Quadrupole sum rules for the m = 0 state of planar hydrogen, and the bounds that they give

In atomic units and the continuum, H = −½∇² − 1/r in the plane, and ψ is its nodeless state with m = 0, of energy E = −2. The operator W = (x + iy)² raises its angular momentum by 2. Let w be the weights of the normalized Wψ on the levels of H, continuum included, and ω their energies above E, in units of 2|E|. From the sums t_k = Σw/ωᵏ, bound P = Σwω/(ω² − ν²), this channel's part of the response at the real frequency ν = 1/3; and the weight C in the continuum. Bounds are rounded outwards. Widths are taken from the printed bounds; other table entries, intermediate steps and diagnostics use unrounded values.

With s = 2r, the reduced radial function of Wψ is g = s^(5/2) e⁻ˢ, with the moments ⟨s⁻²⟩ = 1/5, ⟨s⁻¹⟩ = 2/5, ⟨s⟩ = 3, ⟨s²⟩ = 21/2 and ⟨s³⟩ = 42. In its channel, K = (H − E)/(2|E|) acts as K sʲg = [(j + 2)sʲ⁻¹ − ½j(j + 4)sʲ⁻²]g. Its lowest levels are ω₁ = ½(1 − (1/5)²) = 12/25 and ω₂ = ½(1 − (1/7)²) = 24/49, and the continuum starts at ½. Since Kg = 2g/s, t₋₁ = 4/5 and t₋₂ = 4/5.

Inverse powers stay polynomial (Dalgarno–Lewis). Matching from the top power down gives K⁻¹g = (5/12 + s/3)g, K⁻²g = (55/144 + 11s/36 + s²/12)g and K⁻³g = (397/864 + 397s/1080 + 173s²/1440 + s³/60)g. So t₁ = 5/12 + 1 = 17/12, t₂ = ‖K⁻¹g‖²/‖g‖² = 25/144 + 5/6 + 7/6 = 313/144, and likewise t₃ = 6089/1728, t₄ = 123301/20736 and t₅ = 12869623/1244160. All sums to t₁₈ take 34 ms in exact arithmetic. They are moments in u = 1/ω, which lies between 0 and 25/12. Gauss's rule with k free nodes matches 2k moments, and Radau's, with one more node fixed, matches 2k + 1. If a function's next derivative keeps one sign, so does the error of either.

P is the integral of v/(1 − v/9) over v = u², with weights wω whose moments are t₋₁, t₁, t₃, …; these rules are its Padé approximants. The mean is t₁/t₋₁ = 85/48, and the function is convex, so P ≥ (17/12)/(1 − 85/432) = 612/347 ≈ 1.763. The variance of v is 4385/3456. All derivatives are positive, so a node at the end, 1/ω₁² = 625/144, gives an upper bound. It takes the share 0.16120 and leaves the rest at 1.2770, so P ≤ (4/5)(0.16120×8.3830 + 0.83880×1.4882) ≈ 2.080.
k | last sum used | Gauss | Radau | width/P
1 | t₃ | 1.76 | 2.08 | 16%
2 | t₇ | 2.0038 | 2.0130 | 0.46%
3 | t₁₁ | 2.01123 | 2.01151 | 0.014%
4 | t₁₅ | 2.0114612 | 2.0114688 | 0.00038%
The closed-form spectrum gives P = 2.01147 to six digits (uncertified).

The continuum is u ≤ 2. Under the weights w, u has mean 17/12 and variance 313/144 − (17/12)² = 1/6. By Cantelli, C ≥ (7/12)²/(1/6 + (7/12)²) = 49/73 ≈ 0.6712. With k = 2, the rule that has a node at 2 puts the rounded weights 0.2091 at 0.7320, 0.5930 at 1.463 and 0.1979 at 2.000. Its weight below 2, without and with that node, encloses C (Chebyshev–Markov–Stieltjes). The width is that node's weight.
k | last sum used | lower | upper | width/C
1 | t₂ | 0.67 | 1.00 | 35%
2 | t₄ | 0.80 | 1.00 | 21%
3 | t₆ | 0.83 | 1.00 | 18%
4 | t₈ | 0.84 | 1.00 | 17%
5 | t₁₀ | 0.84 | 1.00 | 17%
6 | t₁₂ | 0.859 | 0.997 | 15%
The closed-form spectrum gives C = 0.941089 to six digits (uncertified).